The order of the levels of the Cornell potential for bottomonium

In the continuum in three dimensions, H = −0.2∇² + V(r), in GeV and GeV⁻¹, for two quarks of mass 5, with V(r) = −0.6/r + 0.15r. A level's label starts with its number of radial nodes plus one. In what order do the lowest levels come, and how short a proof does each step have?

Bounds are rounded outwards (lower ones down, upper ones up), and each staircase's heights away from the curve that it bounds, sometimes with an extra margin. Gaps between levels come from the printed numbers.

At a fixed energy ε, w = √r times the radial function obeys w″ = Qw in the variable ln r, with Q = (ℓ + ½)² + 5r²(V − ε). By Sturm's theorem its zeros count the sector's levels below ε, and raising Q can only remove zeros. So a staircase above Q can prove that one level is below ε, and a staircase below Q that the next is above. The table lists consecutive levels from a validated integration, with the running number of states, not counting spin. It then gives the uncertified kinetic energy, the gap to the next level, between the middles of their intervals and relative to the lower one's kinetic energy, a separating ε, and the fewest steps found for the two staircases, with at most 60 each and round radii.

level | E between | states | ⟨T⟩ | gap | ε | steps
1s | −0.3118 and −0.3117 | 1 | 0.571 | 95% | 0.1 | 5 + 3
1p | 0.2281 and 0.2282 | 4 | 0.331 | 23% | 0.25 | 27 + 20
2s | 0.3040 and 0.3041 | 5 | 0.383 | 44% | 0.42 | 12 + 5
1d | 0.4707 and 0.4708 | 10 | 0.325 | 28% | 0.5 | 16 + 12
2p | 0.5604 and 0.5605 | 13 | 0.366 | 19% | 0.58 | 50 + 30
3s | 0.6298 and 0.6299 | 14 | 0.411 | 4.8% | – | none found
1f | 0.6497 and 0.6498 | 21 | 0.347 | 25% | 0.68 | 13 + 10
2d | 0.7377 and 0.7378 | 26 | 0.382 | 16% | 0.78 | 18 + 11
1g | 0.8007 and 0.8008 | 35 | 0.375 | – | – | –

Two of these pairs of staircases are written out below. On a step of height ±k², let a be k times its length in ln r. Then y = w′/w becomes k(y + k tanh a)/(k + y tanh a) for +k², and k(y − k tan a)/(k + y tan a) for −k². A finite first step starts w at y = k, and the last step adds a zero if it's entered with y < −k. A wall is an infinitely high step, which starts w at zero or ends the count. Each row gives the radius where a step ends, its height (proved in interval arithmetic), a, the new y and the zeros so far. The proof itself uses unrounded a and y.

For 1d < 0.5, Q = 6.25 − 3r − 2.5r² + 0.75r³, and a staircase above Q must give at least one zero:
r | height | a | y | zeros
0.73 | 6.26 | – | 2.502 | 0
1.05 | 3.02 | 0.6317 | 1.924 | 0
1.3 | 1.22 | 0.2359 | 1.553 | 0
1.5 | −0.22 | 0.06712 | 1.245 | 0
1.7 | −1.34 | 0.1449 | 0.9299 | 0
1.9 | −2.39 | 0.1720 | 0.5989 | 0
2.15 | −3.33 | 0.2256 | 0.1675 | 0
2.4 | −4.3 | 0.2281 | −0.3081 | 0
3 | −4.98 | 0.4980 | −1.645 | 0
3.3 | −3.92 | 0.1887 | −2.404 | 0
3.6 | −1.95 | 0.1215 | −3.260 | 0
3.9 | 1.02 | 0.08084 | −4.298 | 0
4.3 | 6.76 | 0.2539 | −6.199 | 0
4.9 | 19.77 | 0.5808 | −14.31 | 0
6.3 | 75.67 | 2.186 | 9.648 | 1
∞ | wall | – | – | 1

For 2p > 0.5, Q = 2.25 − 3r − 2.5r² + 0.75r³, and a staircase below Q must give at most one zero:
r | height | a | y | zeros
0.36 | 0.88 | – | 0.9381 | 0
0.54 | 0.01 | 0.04055 | 0.6826 | 0
0.7 | −0.82 | 0.2350 | 0.3946 | 0
0.87 | −1.76 | 0.2884 | 0.0009035 | 0
1.05 | −2.79 | 0.3141 | −0.5416 | 0
1.25 | −3.95 | 0.3465 | −1.397 | 0
1.55 | −5.62 | 0.5100 | −4.061 | 0
3.6 | −9.32 | 2.573 | −1.139 | 1
4.2 | −5.96 | 0.3763 | −2.579 | 1
5 | 1.11 | 0.1837 | −4.301 | 1
8.6 | 18.49 | 2.332 | −4.407 | 1
∞ | 268.59 | – | k ≈ 16.39 | 1

For 1f < 0.68, Q = 12.25 − 3r − 3.4r² + 0.75r³, and a staircase above Q must give at least one zero:
r | height | a | y | zeros
1.3 | 12.26 | – | 3.501 | 0
1.75 | 4.26 | 0.6135 | 2.402 | 0
2.05 | 0.61 | 0.1236 | 1.813 | 0
2.35 | −1.72 | 0.1791 | 1.260 | 0
2.65 | −3.84 | 0.2354 | 0.6843 | 0
3 | −5.61 | 0.2938 | −0.02976 | 0
3.8 | −7.09 | 0.6294 | −1.985 | 0
4.2 | −4.75 | 0.2181 | −3.092 | 0
4.6 | −0.49 | 0.06368 | −4.367 | 0
5.1 | 8.01 | 0.2920 | −6.344 | 0
5.8 | 26.81 | 0.6660 | −11.61 | 0
7.4 | 107.79 | 2.529 | 13.04 | 1
∞ | wall | – | – | 1

For 2d > 0.68, Q = 6.25 − 3r − 3.4r² + 0.75r³, and a staircase below Q must give at most one zero:
r | height | a | y | zeros
0.82 | 1.9 | – | 1.378 | 0
1.1 | −0.2 | 0.1314 | 0.9375 | 0
1.35 | −2.2 | 0.3038 | 0.3944 | 0
1.6 | −4.2 | 0.3482 | −0.3266 | 0
1.85 | −6.2 | 0.3615 | −1.334 | 0
2.25 | −9.2 | 0.5937 | −4.810 | 0
4.4 | −13.8 | 2.491 | −1.000 | 1
5.1 | −8.9 | 0.4404 | −2.858 | 1
5.9 | 2 | 0.2061 | −4.361 | 1
∞ | 24.2 | – | k ≈ 4.919 | 1